Quantum bond vibrations in a C₂₂H₁₆ skeleton with two six-membered rings and two eight-membered rings

In a Su–Schrieffer–Heeger model without Coulomb terms, 22 π electrons in all, each of spin ½, move on 22 carbon atoms, bonded along 1–2–3–4–5–6–7–8–9–10–11–12–13–14–15–16–1, 4–13, 6–11, 8–22–21–20–19–18–17–9. The one-electron matrix h has −t on each of the 25 bonds, and each t is the coordinate of its own untruncated oscillator, with the potential (t − 1)²/κ and the quantum ω. In units of an unstrained bond's hopping, κ = 0.8 and ω = 0.2. Enclose the ground energy E, counted from the free oscillators' zero-point energy.

Bounds are rounded outwards (lower ones down, upper ones up), and both terms of a bond's energy are rounded so as to lower it. The tables' gaps come from the printed numbers.

At t = 1, det(x + h) = (x² − x − 1)(x² + x − 1)(x³ + x² − 3x − 1)(x³ − x² − 3x + 1)(x⁶ − 3x⁵ − 3x⁴ + 12x³ + x² − 11x + 1)(x⁶ + 3x⁵ − 3x⁴ − 12x³ + x² + 11x + 1). The occupied Hückel levels are −2.455, −2.170, −1.848, −1.618, −1.582, −1.481, −1.324, −1.138, −0.618, −0.311, −0.093, which before rounding give −29.275. A Lewis structure that doubles 1–16, 2–3, 4–5, 6–7, 8–22, 9–17, 10–11, 12–13, 14–15, 18–19, 20–21, at t = 1.8, gives E ≤ −11·2.8 = −30.8.

At any geometry the electrons' energy is at least −tr|X|, with X = h − μ, and tr|X| ≤ tr(A + XA⁻¹X)/2 for every matrix A > 0. That is quadratic in the t's, so H lies above a set of softened harmonic oscillators. For μ = 0 and a diagonal A, each atom adds −A/2. A bond gains −ct², with c the mean of 1/A on its two atoms, and its ground energy is −c/(1 − κc) + (ω/2)(√(1 − κc) − 1).
A = 2.3, as in McClelland's bound, gives E ≥ −22·1.15 − 25(0.6667 + 0.0193) = −42.45. Better, take A = 2.2 on the 16 atoms with two bonds and 2.6 on the six atoms with three bonds:
ten bonds of type 2–2: c = 5/11, 1 − κc = 7/11, energy −0.7143 − 0.0203
twelve bonds of type 2–3: c = 60/143, 1 − κc = 95/143, energy −0.6316 − 0.0185
three bonds of type 3–3: c = 5/13, 1 − κc = 9/13, energy −0.5556 − 0.0168
So E ≥ −(16·2.2 + 6·2.6)/2 − 10·0.7346 − 12·0.6501 − 3·0.5724 = −42.2644.

From above, relaxing the bonds to t = 1 + κp, with p the bond order, moves the levels to −3.56, −3.14, −2.74, −2.40, −2.36, −2.23, −1.84, −1.72, −0.97, −0.75, −0.47, at an elastic cost of 7.628. From the unrounded levels, that determinant gives E ≤ −36.730, and mixing in states with one phonon and one electron–hole pair gives E ≤ −36.894 (30 ms). The unrounded levels' HOMO–LUMO gap goes from 0.185 to 0.949. The tables give upper minus lower bound relative to the upper bound's gain over Hückel, here 7.619. The choice A = |X|, with μ at the Fermi level, makes the inequality exact at one geometry. At the relaxed one its diagonal is 1.93, 1.96, 1.90, 2.25, 1.90, 2.29, 1.90, 2.25, 2.25, 1.90, 2.29, 1.90, 2.25, 1.90, 1.96, 1.93, 1.90, 1.96, 1.93, 1.93, 1.96, 1.90. The first two rows are worked above, and each later bound is a separate certificate with a full matrix A.
A | E ≥ | gap
a number | −42.45 | 73%
by number of bonds | −42.2644 | 70%
|X| with every t ≈ 1.47 | no bound: the oscillators are unstable | undefined
|X| at the relaxed geometry | −37.614 | 9.5%
optimized (8 ms) | −37.580 | 9.0%

At the relaxed geometry the comparison potential touches the true one and is convex, so for classical nuclei that geometry is the global minimum (to 10⁻⁶ in energy). The optimized A leaves frequencies of 0.45 to 0.83 times ω. Against the determinant it loses 0.850, 3.8% of that in the potential's minimum and 96.2% in zero-point energy, while the phonon admixture gains 0.164. Uncertified:
bonds | Hückel p | relaxed t | mean t in the lower bound
1–2, 15–16, 18–19, 20–21 | 0.47 | 1.29 | 1.35
1–16, 19–20 | 0.78 | 1.69 | 1.63
2–3, 14–15, 17–18, 21–22 | 0.80 | 1.70 | 1.64
3–4, 8–22, 9–17, 13–14 | 0.40 | 1.26 | 1.30
4–5, 7–8, 9–10, 12–13 | 0.68 | 1.58 | 1.55
4–13, 8–9 | 0.50 | 1.39 | 1.37
5–6, 6–7, 10–11, 11–12 | 0.54 | 1.42 | 1.43
6–11 | 0.53 | 1.44 | 1.40

one change | range of relaxed t | E ≥, relaxed A | E ≥, optimized A | E ≤ | gap
ω = 0.03 | as above | −36.864 | −36.863 | −36.757 | 1.4%
ω = 0.3 | as above | −38.055 | −37.981 | −36.964 | 13%
ω = 0.5 | as above | −38.937 | −38.744 | −37.088 | 21%
ω = 1 | as above | −41.143 | −40.477 | −37.335 | 39%
κ = 0.1 | 1.04 to 1.08 | −30.383 | −30.370 | −30.218 | 16%
κ = 0.2 | 1.08 to 1.16 | −31.453 | −31.428 | −31.163 | 14%
κ = 0.3 | 1.11 to 1.25 | −32.500 | −32.469 | −32.110 | 13%
κ = 1.2 | 1.36 to 2.08 | −41.672 | −41.641 | −40.783 | 7.5%
κ = 1.5 | 1.42 to 2.37 | −44.724 | −44.693 | −43.734 | 6.6%